A wire with three sharp bends

A hard-walled strip of width 1 has mitred corners. Its centre line comes from infinity, turns 105° left at A, runs 2, turns 120° right at B, runs 2.5, turns 45° left at C, and goes on for ever. Bound the eigenvalues λₙ of −∇² below the continuum's edge π².

Bounds are rounded outwards (lower ones down, upper ones up). Gaps and binding energies come from the printed numbers.

A 60° sector of radius 2 fits into the outer corner at B, out to the inner corner. The first zero of J₃ is below 6.381, so λ₁ ≤ (6.381/2)² ≤ 10.18, too high to show binding.

Let the two leads start 1/4 beyond the first and last inner corners. Cut each lead off. A hard wall at the cut raises the levels. A Robin wall with the coefficient κ = √(t − ε), where t is that lead's threshold, can only lower any level that lies below the energy ε. With ε at the edge, finite elements (Lehmann–Goerisch from below, Ritz from above) bracket the count:

lead kept, in widths | Robin levels ≥ | hard levels ≤ | count | time
0 | 7.582, 8.769, 10.04 | 7.821, 10.19 | 1 to 2 | 0.2 s
1/2 | 7.691, 8.967, 9.992 | 7.747, 9.430, 11.00 | 2 | 0.2 s
3/2 | 7.717, 9.096, 9.940 | 7.722, 9.173, 10.38 | 2 | 0.3 s

Putting ε at each level gives the lower bounds below, and trial tails that decay at the rate κ give the upper ones. Binding is the edge minus the upper bound.

n | κ | lower | upper | binding/edge | gap/binding
1 | 1.465 | 7.7189 | 7.7200 | 21.8% | 0.051%
2 | 0.8584 | 9.1296 | 9.1322 | 7.47% | 0.35%

So exactly two levels lie below the edge. By the same method, a lone bend has its lowest level in [9.8208, 9.8210] at 45°, [8.6429, 8.6454] at 105° and [7.9131, 7.9186] at 120°. So by the upper bounds λ₁ binds 1.10 times as strongly as the sharpest bend alone. The table gives the trial probabilities (uncertified).

n | AB | BC | both ends
1 | 52.9% | 37.9% | 9.2%
2 | 29.8% | 18.6% | 51.6%